Delsarte–Yudin bounds for 100 particles on the sphere S⁵ with the Yukawa repulsion exp(−4r)/r

N = 100 classical particles lie on the unit sphere in ℝ⁶, and r is the chord between two. The energy E sums exp(−4r)/r over all 4950 pairs, and E₀ is its minimum.

Bounds are rounded outwards (lower ones down, upper ones up). Gaps come from the printed bounds, and shares of the gap are rounded so that they add up.

Write exp(−4r)/r as f(t), with t = x·y = 1 − r²/2. The zonal polynomials of S⁵ are P₁ = t, P₂ = (6t² − 1)/5, P₃ = (8t³ − 3t)/5, P₄ = (80t⁴ − 48t² + 3)/35, P₅ = (24t⁵ − 20t³ + 3t)/7, P₆ = (112t⁶ − 120t⁴ + 30t² − 1)/21, … By the addition theorem, each structure factor S_k = 1 + (1/50) Σ_pairs P_k(t) is a sum of squares. For h = Σ c_k P_k,
E = 5000 c₀ − 50 h(1) + Σ_pairs (f − h) + 50 Σ_(k≥1) c_k S_k,
so E₀ ≥ 5000 c₀ − 50 h(1) if h ≤ f and c₁, c₂, … ≥ 0.

Where should h touch f? The uniform moments are ⟨t^j⟩ = 0, 1/6, 0, 1/16, 0, 1/32, 0, … If S₁ to S_m vanished, a particle's 99 partners would have Σ t^j = 100⟨t^j⟩ − 1 = −1, 47/3, −1, 21/4, −1, 17/8, −1, … up to j = m. Rule m, the Gauss or Radau quadrature for these sums, puts w partners at each root t of a polynomial. As f's derivatives are nonnegative, its Hermite interpolant there is an h ≤ f. Each has c_k ≥ 0, and proves E₀ ≥ 50 Σ w f. The last column is the rule's own 1 + Σ w P_(m+1)(t), which no real configuration can make negative. All entries are calculated from the unrounded t and w.
m | polynomial | t (w) | f(t) | lower bound | S_(m+1)
1 | 99t + 1 | −0.010 (99) | 0.002389 | 11.8 | −19
2 | (t + 1)(147t − 22) | −1 (13.76), 0.150 (85.24) | 0.0001677, 0.004161 | 17.8 | −20
3 | 279t² + 15t − 44 | −0.425 (47.41), 0.371 (51.59) | 0.0006918, 0.01005 | 27.55 | −6.2
4 | (t + 1)(176t² − 29t − 22) | −1 (3.32), −0.281 (55.49), 0.445 (40.18) | 0.0001677, 0.001037, 0.01406 | 31.14 | −5.9
5 | 584t³ + 120t² − 189t − 15 | −0.645 (18.42), −0.077 (51.8), 0.517 (28.78) | 0.0003891, 0.001922, 0.01994 | 34.035 | −1.3
6 | (t + 1)(1160t³ + 72t² − 348t − 9) | −1 (0.77), −0.567 (23.01), −0.026 (48.71), 0.531 (26.51) | 0.0001677, 0.0004749, 0.002269, 0.02142 | 34.473 | 0.97
At m = 7, 460t⁴ + 700t³ − 66t² − 210t − 9 has a root outside (−1, 1). Rule 6 has S₈ = 5.0, S₉ = −0.52, S₁₀ = −0.37, S₁₁ = 0.59, S₁₂ = 2.2.

For an explicit h of degree 5, round the nodes to −0.6, −0.6, −0.1, −0.1, 0.5, 0.5 (doubled where h is tangent). Calculated unrounded and shown to 6 decimals, f's divided differences are
order 0: 0.000436, 0.000436, 0.001787, 0.001787, 0.018316, 0.018316
order 1: 0.001112, 0.002701, 0.005632, 0.027548, 0.091578
order 2: 0.003178, 0.005861, 0.036527, 0.106718
order 3: 0.005364, 0.027878, 0.116985
order 4: 0.020467, 0.081006
order 5: 0.055035
h = 0.000436 + 0.001112(t + 0.6) + 0.003178(t + 0.6)² + 0.005364(t + 0.6)²(t + 0.1) + 0.020467(t + 0.6)²(t + 0.1)² + 0.055035(t + 0.6)²(t + 0.1)²(t − 0.5)
= 0.002416 + 0.007107t + 0.010474t² + 0.029065t³ + 0.069999t⁴ + 0.055035t⁵
= 0.008536 + 0.028326 P₁ + 0.043728 P₂ + 0.04683 P₃ + 0.030625 P₄ + 0.016052 P₅.
Here f − h = (t + 0.6)²(t + 0.1)²(t − 0.5)² f⁽⁶⁾(ξ)/720 ≥ 0, h(1) = 0.1741 and E₀ ≥ 33.97.

Rule 6 violates S₉ ≥ 0. Linear programs go further, with h ≤ f proved in interval arithmetic.
degree | k > 6 held at S_k ≈ 0 | nearest shells t (w) with w ≥ 0.01, uncertified | lower bound | next S_k ≤ −0.002 (k ≤ 22) | seconds
9 | 9 | −0.559 (23.16), −0.023 (48.4), 0.531 (26.42) | 34.486 | S₁₀ = −0.90 | 0.07
10 | 9, 10 | −0.396 (12.12), −0.006 (45.44), 0.533 (26.04) | 34.528 | S₁₁ = −0.021 | 0.07
11 | 9, 10, 11 | −0.389 (11.92), −0.005 (45.32), 0.533 (26.03) | 34.529 | S₁₇ = −0.029 | 0.07
17 | 9, 10, 17 | −0.386 (11.83), −0.005 (45.26), 0.533 (26.03) | 34.529 | – | 0.09

The best of 1000 numerical descents has, numerically, 11 kinds of site, with t from −0.996 to 0.608. Its verified energy gives 34.529 ≤ E₀ ≤ 34.861. Random positions average 61.70, so the correlation energy (the amount that the upper bound saves) is 26.84. Relative to the correlation energy, the gap is 86% at degree 1, 64% at 2, 27% at 3, 14% at 4, 3.1% at 5, 1.4% at 6, 1.4% at 9, 1.2% at 10, 1.2% at 11 and 1.2% at 17.

Of the remaining gap of 0.332, Σ (f − h) supplies 62.1% (all shares are uncertified, and from unrounded values). Here the trial's pairs are assigned to the relaxed optimum's nearest shell in t:
r | partners, relaxed | partners, trial | share of gap
0.966 | 26.0 | 27.9 | 55.9%
1.418 | 45.3 | 44.4 | 4.8%
1.665 | 11.8 | 8.82 | 0.5%
1.800 | 15.3 | 17.4 | 0.8%
1.999 | 0.62 | 0.48 | 0.1%
The S_k supply 37.9%, with 5.5% from those that the next table leaves out. Forbidding P_k at degree 17 adds the last column to the relative gap. A 0 means zero within the solvers' tolerance.
k | c_k | relaxed S_k | trial S_k | share of gap | loss
1 | 0.0301 | 0 | 1.8×10⁻⁷ | under 0.1% | 117%
2 | 0.0490 | 0 | 0.00035 | 0.2% | 77%
4 | 0.0417 | 0 | 0.0082 | 5.2% | 24%
5 | 0.0229 | 0 | 0.033 | 11.5% | 10%
6 | 0.00691 | 0 | 0.11 | 11.5% | 1.1%
7 | 0 | 1.3 | 1.5 | 0% | 0
8 | 0 | 4.2 | 3.5 | 0% | 0
9 | 0.00125 | 0 | 0.21 | 4.0% | 0.064%

No slack term can exceed the gap, so a ground state has every r ≥ 0.4 (by interval bounds on the last f − h; the trial's least is 0.885) and S₁ ≤ 0.332/(50c₁) ≤ 0.23, or |Σx| ≤ 4.8.